Random pinning in a harmonic simple orthorhombic lattice: the zero-point energy

Atoms of mass 1 on the infinite simple orthorhombic lattice have one displacement x each. A site has 2 a-axis bonds, 2 b-axis bonds and 2 c-axis bonds. A bond costs ½K(x_i − x_j)², with K = 1 (a-axis), 3 (b-axis) and 3 (c-axis), and each site has a tether x². Independently, with probability 3/4, each tether is removed.
Bound the quantum ground-state energy per atom, e, with ħ = 1.

Bounds and ranges, including those in percent, are rounded outwards (lower ends down, upper ends up). Gaps and other percentages come from the printed bounds.

Let ξ = 1 or 0 be the factor on a tether's stiffness, so that ξ_k = ⟨ξᵏ⟩ = 1/4 for every k ≥ 1. With D the force-constant matrix in mass-weighted coordinates, e = ½ tr √D per atom. This is 1.957429 to 1.957430 if every ξ = 1, and 1.814995 to 1.815074 if every ξ = 0. It is jointly concave in the ξ's and, as a trace norm, jointly convex in their square roots. By Jensen's inequality, the uniform crystal with ξ = 1/4 gives e ≤ 1.8523, and that with ξ = 1/16 = ⟨√ξ⟩² gives e ≥ 1.8244. Raising one ξ lowers D^(−1/2), and with it the slope of e in any other, so e is also concave in the probability. Two pure domains thus give e ≥ 1/4 × 1.957429 + 3/4 × 1.814995 ≥ 1.8506.

At most μ₀ = 1 mode per atom can have ω > 0. The moments μ_k = tr Dᵏ per atom are sums over closed walks on the atoms. Staying has the weight (14 + 2ξ)/m, and stepping along a bond −K/m. Using one tether j times brings a factor ξ_j:
μ₁ = 14 + 2ξ₁ = 29/2
μ₂ = 234 + 56ξ₁ + 4ξ₂ = 249
μ₃ = 4340 + 1404ξ₁ + 168ξ₂ + 8ξ₃ = 4735
μ₄ = 86458 + 34720ξ₁ + 5312ξ₂ + 304ξ₁² + 448ξ₃ + 16ξ₄ = 96601

Now 2e sums ω over the modes, and μ_k sums ω²ᵏ. By Hölder's inequality, e ≤ ½√(μ₀μ₁) ≤ 1.9040 and e ≥ ½√(μ₁³/μ₂) ≥ 1.7495. Polynomials that are nonnegative for ω ≥ 0 and have no odd power beyond ω, summed over the modes, do better:
(ω − 3)²(ω − 5)²(ω² + 16ω + 79) = ω⁶ − 83ω⁴ + 3811ω² − 15360ω + 17775 ≥ 0, so 30720e ≤ 17775μ₀ + 3811μ₁ − 83μ₂ + μ₃, or e ≤ 1.8589.
ω(ω − 4)⁴(ω³ + 16ω² + 92.8ω + 204.8) = ω⁸ − 67.2ω⁶ + 1792ω⁴ − 28672ω² + 52428.8ω ≥ 0, so 104857.6e ≥ 28672μ₁ − 1792μ₂ + 67.2μ₃ − μ₄, or e ≥ 1.8227.

Such polynomials with n double roots need the moments up to μ_2n, and the best roots are Gauss nodes. The moments are exact, from an expansion in the fluctuations of ξ with the listed number of terms.
n | μ_2n/μ_(2n−1) | terms | e ≥ | e ≤ | gap/upper bound | seconds from n − 1 to n
2 | 20.4 | 38 | 1.8305 | 1.8574 | 1.4% | 0.002
3 | 22.4 | 154 | 1.8449 | 1.8525 | 0.41% | 0.003
4 | 23.6 | 596 | 1.84880 | 1.85155 | 0.15% | 0.004
5 | 24.5 | 2260 | 1.85009 | 1.85127 | 0.064% | 0.01
6 | 25.1 | 8445 | 1.85061 | 1.85118 | 0.031% | 0.04
8 | 25.9 | 114658 | 1.850974 | 1.851118 | 0.0078% | 1
10 | 26.4 | 1523365 | 1.851064 | 1.851108 | 0.0024% | 14
In all, 1.851064 ≤ e ≤ 1.851108.

The random mixture lies 0.021% to 0.028% above two pure domains. At other probabilities, with n = 9:
probability | μ₁ | μ₂ | e ≥ | e ≤ | excess over domains
0.1 | 15.8 | 288 | 1.943363 | 1.943369 | 0.008% to 0.010%
0.25 | 15.5 | 279 | 1.922208 | 1.922218 | 0.019% to 0.021%
0.5 | 15 | 264 | 1.886765 | 1.886792 | 0.027% to 0.031%
0.9 | 14.2 | 240 | 1.829403 | 1.829552 | 0.005% to 0.018%